Two-sided bounds on the π ionization energies of 2,2′-bipyrrole

2,2′-Bipyrrole, C₈H₈N₂, has the SMILES c1c[nH]c(-c2ccc[nH]2)c1, whose order numbers its heavy atoms. It is held planar, with these (y, z) in Å and their images under (y, z) → (−y, −z): C1 (−0.66, −2.91), C2 (0.71, −2.85), N3 (1.07, −1.53), C4 (−0.05, −0.72), C6 (1.15, 1.58). Hydrogens lie on the outer bisectors, with C–H = 1.09 Å and N–H = 1.01 Å. Ĥ is the Coulomb Hamiltonian of 8 of its 12 valence π electrons (62 electrons in all are frozen) in 8 orbitals: π₃² π₄² π₅² π₆² of Hartree–Fock (RHF) in 6-31G, and the 4 virtual π combinations closest to the STO-3G space. Its rounded integrals define a finite-basis problem, not the continuum one. Energies are in eV, with totals counted from E(RHF) = −416.309 Eh. The Fock levels are π₃ −9.65 (17% each on C4 and C5), π₄ −9.56, π₅ −9.36 (24% each on C1 and C7), π₆ −6.73 (18% each on C2 and C8), π₇ 5.73 (15% each on C10 and C6), π₈ 8.76 (20% each on C2 and C8), π₉ 9.50 (23% each on C1 and C7) and π₁₀ 11.27 (25% each on C4 and C5). Percentages are uncertified weights of orbitals on atoms and, below, of vectors in excitations i → a of the RHF determinant (only the largest are listed).

ψ is the lowest of 900 ¹Ag states (in C₂h). Bound the vertical ionization energies I₁ ≤ I₂ ≤ …, counted within each symmetry, to ²Bg and ²Au states of C₈H₈N₂⁺ in the same orbitals, with trial spaces of up to n + 1 holes and n particles (1h, 2h1p, …) and sharp floors under higher levels. Bounds are rounded outwards. Widths are taken from the printed bounds; other table entries, intermediate steps and diagnostics use unrounded values.

As exceptions, the intervals for I + ε and comparisons between bounds come from the printed numbers. In the tables, the Ritz value θ₁ is an upper bound, and so is rounded up.

A converged Temple bound fixes ψ's energy at −1.9218. Counted from there, Ritz values θ_j are upper bounds on I_j. Let W be the Gram matrix of their residuals, with W₁₁ = σ₁². Let β_m be level m + 1, rounded down after an untimed diagonalization and proved by a Cholesky factorization, so that I_(m+1) ≥ β_m. If θ_m < β_m, the eigenvalues of the m×m matrix θ_j δ_jk − W_jk/√((β_m − θ_j)(β_m − θ_k)) are lower bounds on I₁ to I_m (Lehmann; Temple for m = 1).

²Bg has 1176 states, beginning with 91% π₆ hole, 86% π₄ hole, 47% π₆² → π₈ and 49% π₅ π₆ → π₇, and β₁ = 9.34, β₂ = 13.83 and β₃ = 14.34. The bare π₆ hole has θ = 6.730 + 1.922, and 16% of its variance is from 2h1p terms; its largest part is 7.9% π₄ π₅ π₆ → π₈ π₉. At 3h2p, θ₁ = 6.988, θ₂ = 9.477, W₁₁ = 3.414, W₂₂ = 4.446 and |W₁₂| = 0.3712. Temple gives I₁ ≥ 6.988 − 3.414/(9.34 − 6.988) ≈ 5.53. For m = 2 the diagonal is 6.988 − 3.414/6.842 = 6.49 and 9.477 − 4.446/4.353 = 8.46, and the coupling 0.3712/√(6.842×4.353) = 0.0680, so I₁ ≥ 6.48 and I₂ ≥ 8.45.
space | size | ms | θ₁ | σ₁ | I₁ ≥ (m = 1) | I₁ ≥ (m = 2) | I₁ ≥ (m = 3) | I₂ without β₁
1h | 2 | 3 | 8.66 | 6.05 | −44.49 | −5.45 | – | [1.59, 11.49]
2h1p | 34 | 3 | 8.16 | 5.43 | −16.83 | 0.15 | – | [2.95, 10.80]
3h2p | 206 | 5 | 6.99 | 1.85 | 5.53 | 6.48 | – | [8.45, 9.48]
4h3p | 588 | 29 | 6.94 | 1.34 | 6.18 | 6.67 | 6.68 | [8.89, 9.41]
5h4p | 970 | 120 | 6.898 | 0.272 | 6.867 | 6.887 | 6.887 | [9.331, 9.352]
6h5p | 1142 | 190 | 6.8971 | 0.152 | 6.8874 | 6.8936 | 6.8938 | [9.3433, 9.3504]
At 2h1p, m = 2 is 3.1 times as tight as Temple.

²Au has 1176 states, beginning with 69% π₅ hole, 65% π₃ hole, 69% π₆² → π₇ and 39% π₄ π₆ → π₇, and β₁ = 9.48, β₂ = 12.44 and β₃ = 14.49. The bare π₅ hole has θ = 9.362 + 1.922, and 14% of its variance is from 2h1p terms; its largest part is 8.0% π₃ π₅ π₆ → π₇ π₁₀. At 5h4p, Temple gives I₁ ≥ 9.180 − 0.3404²/(9.48 − 9.180) ≈ 8.79.
space | size | ms | θ₁ | σ₁ | I₁ ≥ (m = 1) | I₁ ≥ (m = 2) | I₁ ≥ (m = 3) | I₂ without β₁
1h | 2 | 3 | 11.29 | 6.23 | – | −33.38 | – | [−21.99, 11.58]
2h1p | 34 | 3 | 10.64 | 5.69 | – | −9.04 | −31.18 | [2.06, 10.89]
3h2p | 206 | 5 | 9.32 | 2.14 | −18.31 | 7.66 | 0.48 | [8.46, 9.63]
4h3p | 588 | 31 | 9.24 | 1.53 | −0.39 | 8.49 | 8.78 | [9.09, 9.54]
5h4p | 970 | 130 | 9.181 | 0.340 | 8.793 | 9.144 | 9.158 | [9.461, 9.485]
6h5p | 1142 | 560 | 9.1788 | 0.193 | 9.0554 | 9.1673 | 9.1717 | [9.4762, 9.4826]
At 4h3p, m = 3 is 21 times as tight as Temple.

The best bounds, including those from β, compare with Koopmans' theorem (ε is the Fock level, as rounded) as follows, for the distinct tabulated levels enclosed to within 2 eV:
state | largest part | I | width/I | Koopmans' −ε | I + ε
1 ²Bg | 91% π₆ hole | [6.8938, 6.8971] | 0.048% | 6.73 | [0.1638, 0.1671]
1 ²Au | 69% π₅ hole | [9.1717, 9.1788] | 0.077% | 9.36 | [−0.1883, −0.1812]
2 ²Bg | 86% π₄ hole | [9.3433, 9.3504] | 0.076% | 9.56 | [−0.2167, −0.2096]
2 ²Au | 65% π₃ hole | [9.48, 9.4826] | 0.027% | 9.65 | [−0.1700, −0.1674]